One electron on the bare nuclei of C₂H₆N₂O (SMILES NCC(N)=O)

The 11 nuclei of C₂H₆N₂O are fixed by this idealized Z-matrix, in bohr and degrees:
N1
C2 N1 2.8
C3 C2 2.9 N1 111
N4 C3 2.6 C2 115 N1 −5
O5 C3 2.3 C2 123 N1 175
H6 N1 1.95 C2 108 C3 180
H7 N1 1.95 C2 108 C3 −65
H8 C2 2.05 N1 109 H6 60
H9 C2 2.05 N1 110 H6 −60
H10 N4 1.9 C3 118 C2 −170
H11 N4 1.9 C3 117 C2 −20
One nonrelativistic electron in ℝ³ has H = −½Δ − Σ Zᵢ/rᵢ in atomic units. We enclose the deepest levels of this ion, C₂H₆N₂O³⁹⁺.

Bounds are rounded outwards (lower ones down, upper ones up). Percentages come from the printed numbers.

Near a nucleus Z, the other 10 attract by Φ + U₁ + U₂ + …, where the multipole Uₗ has the angular mean square (Mₗrˡ)²/(2l+1), so M₁ is the field. Its 1s level should be near e = −Z²/2 − Φ. Distances are shown rounded, but all sums use them unrounded.
N1: Φ = 6/2.8 + 6/4.70 + 7/5.01 + 8/6.87 + 2×1/1.95 + 1/3.97 + 1/3.996 + 1/6.90 + 1/4.18 ≈ 7.892, so e ≈ −32.392. The fields, 0.77 from C2, 0.28 from N4, 0.27 from C3, 0.26 from H6 and 6 more, combine to M₁ = 1.29; M₂ = 0.296 and M₃ = 0.177.
C2: Φ = 7/2.8 + 6/2.9 + 7/4.64 + 8/4.58 + 2×1/3.88 + 2×1/2.05 + 1/6.38 + 1/4.84 ≈ 9.680, so e ≈ −27.680. The fields, 0.89 from N1, 0.71 from C3, 0.38 from O5, 0.32 from N4 and 6 more, combine to M₁ = 1.14; M₂ = 0.297 and M₃ = 0.247.
C3: Φ = 7/4.70 + 6/2.9 + 7/2.6 + 8/2.3 + 1/6.37 + 1/5.12 + 1/4.06 + 1/4.05 + 1/3.87 + 1/3.85 ≈ 11.093, so e ≈ −29.093. The fields, 1.5 from O5, 1.0 from N4, 0.71 from C2, 0.32 from N1 and 6 more, combine to M₁ = 0.186; M₂ = 0.798 and M₃ = 0.424.
N4: Φ = 7/5.01 + 6/4.64 + 6/2.6 + 8/4.29 + 1/6.95 + 1/4.99 + 1/5.91 + 1/6.03 + 2×1/1.9 ≈ 8.594, so e ≈ −33.094. The fields, 0.89 from C3, 0.44 from O5, 0.28 from C2, 0.28 from N1 and 6 more, combine to M₁ = 1.45; M₂ = 0.457 and M₃ = 0.226.
O5: Φ = 7/6.87 + 6/4.58 + 6/2.3 + 7/4.29 + 1/8.38 + 1/7.26 + 1/5.25 + 1/5.11 + 1/4.73 + 1/5.90 ≈ 7.595, so e ≈ −39.595. The fields, 1.1 from C3, 0.38 from N4, 0.29 from C2, 0.15 from N1 and 6 more, combine to M₁ = 1.98; M₂ = 0.613 and M₃ = 0.226.

Cutting space into disjoint balls and their exterior, with Neumann conditions, lowers every level. For a nucleus alone in a ball of radius d, the slopes of hydrogen's regular s and p solutions at Zd give floors, in units of Z²: O (d = 1) has its first two levels above −0.501×64 and −0.159×64; N (d = 0.8) has its first two levels above −0.503×49 and −0.181×49; C (d = 0.8) has its first two levels above −0.509×36 and −0.193×36; H (d = 0.5) has no level under −3.056. In C3's ball the others attract by at most Σ Z/(distance − 0.8) ≈ 7/3.90 + 6/2.1 + 7/1.8 + 8/1.5 + 1/5.57 + 1/4.32 + 1/3.26 + 1/3.25 + 1/3.07 + 1/3.05, which rounds up to 15.6. The exterior's potential is harmonic, so it is lowest on some ball's surface. For each ball, here are that attraction, the floors under its first two levels, and the floor under the potential on its surface.
ball | others | first | second | surface
N1 | 10.4 | −35.1 | −19.3 | −19.2
C2 | 13.0 | −31.4 | −20.0 | −20.5
C3 | 15.6 | −34.0 | −22.6 | −23.1
N4 | 11.5 | −36.2 | −20.4 | −20.3
O5 | 10.9 | −43.0 | −21.1 | −18.9
H11 (the worst H) | 12.8 | −15.9 | – | −14.8
So at most 5 levels lie under ρ = −23.1, set by C3's surface, and the ground energy is at least −43, against −800 for the united atom.

With that count, Temple's lower bound lies about σ²/(−23.1 − e) under the energy of a trial function with variance σ². A plain 1s has σ² ≈ M₁²/Z² + 9M₂²/2Z⁴ + 45M₃²/Z⁶. The factor 1 + Σ Uₗ(1/(lZ²) + r/((l+1)Z)), over l ≤ L, cancels those multipoles and gains about 9M₁²/4Z⁴ + 15M₂²/2Z⁶ + 525M₃²/8Z⁸.
N1: σ² ≈ 1.29²/49 + 0.296²/534 + 0.177²/2614 ≈ 0.034, and with every remainder bounded it is at most 0.035, costing 0.035/9.29 = 0.0038. Polarizing gains 0.0016 + 5.6×10⁻⁶ + 3.6×10⁻⁷, and leaves σ² ≤ 0.00027, 3.8×10⁻⁵, 2.3×10⁻⁵ for L = 1, 2, 3.
C2: σ² ≈ 1.14²/36 + 0.297²/288 + 0.247²/1037 ≈ 0.036, and with every remainder bounded it is at most 0.037, costing 0.037/4.58 = 0.0081. Polarizing gains 0.0023 + 1.4×10⁻⁵ + 2.4×10⁻⁶, and leaves σ² ≤ 0.00047, 0.00014, 5.6×10⁻⁵ for L = 1, 2, 3.
C3: σ² ≈ 0.186²/36 + 0.798²/288 + 0.424²/1037 ≈ 0.0033, and with every remainder bounded it is at most 0.0035, costing 0.0035/5.99 = 0.00058. Polarizing gains 6.0×10⁻⁵ + 0.00010 + 7.0×10⁻⁶, and leaves σ² ≤ 0.0026, 0.00024, 2.7×10⁻⁵ for L = 1, 2, 3.
N4: σ² ≈ 1.45²/49 + 0.457²/534 + 0.226²/2614 ≈ 0.043, and with every remainder bounded it is at most 0.044, costing 0.044/9.99 = 0.0044. Polarizing gains 0.0020 + 1.3×10⁻⁵ + 5.8×10⁻⁷, and leaves σ² ≤ 0.00058, 6.3×10⁻⁵, 3.8×10⁻⁵ for L = 1, 2, 3.
O5: σ² ≈ 1.98²/64 + 0.613²/910 + 0.226²/5825 ≈ 0.062, and with every remainder bounded it is at most 0.062, costing 0.062/16.5 = 0.0038. Polarizing gains 0.0022 + 1.1×10⁻⁵ + 2.0×10⁻⁷, and leaves σ² ≤ 0.00062, 5.2×10⁻⁵, 3.8×10⁻⁵ for L = 1, 2, 3.

Lehmann's method treats the 5 functions together: if (H−λ)(H−ρ) is negative on the span of m of them, m levels lie between λ and ρ. Terms between sites are bounded by Cauchy–Schwarz. This and Ritz's upper bounds take 0.7 s of interval arithmetic. The table has each level's enclosure without polarization, its widths before rounding as L grows, and the best enclosure.
level | near | L=0 | widths at L=1, 2, 3 | best | width/Φ
1 | O5 | [−39.5986, −39.5947] | 4×10⁻⁵, 3×10⁻⁶, 2×10⁻⁶ | [−39.596939, −39.596936] | 4×10⁻⁵%
2 | N4 | [−33.0985, −33.0941] | 6×10⁻⁵, 6×10⁻⁶, 3×10⁻⁶ | [−33.096130, −33.096126] | 5×10⁻⁵%
3 | N1 | [−32.3962, −32.3924] | 3×10⁻⁵, 4×10⁻⁶, 2×10⁻⁶ | [−32.394009, −32.394006] | 4×10⁻⁵%
4 | C3 | [−29.09349, −29.09290] | 0.0004, 4×10⁻⁵, 6×10⁻⁶ | [−29.093082, −29.093075] | 6×10⁻⁵%
5 | C2 | [−27.6877, −27.6795] | 0.0001, 3×10⁻⁵, 1×10⁻⁵ | [−27.68189, −27.68187] | 0.0002%

The N levels spread over at least 0.702, from N4 up to N1. The C levels spread over at least 1.41, from C3 up to C2. To more digits C2's e is in [−27.6795962, −27.6795961], so level 5 lies between 0.00227 and 0.00230 below it. The balls' −43 was 8.6% too low.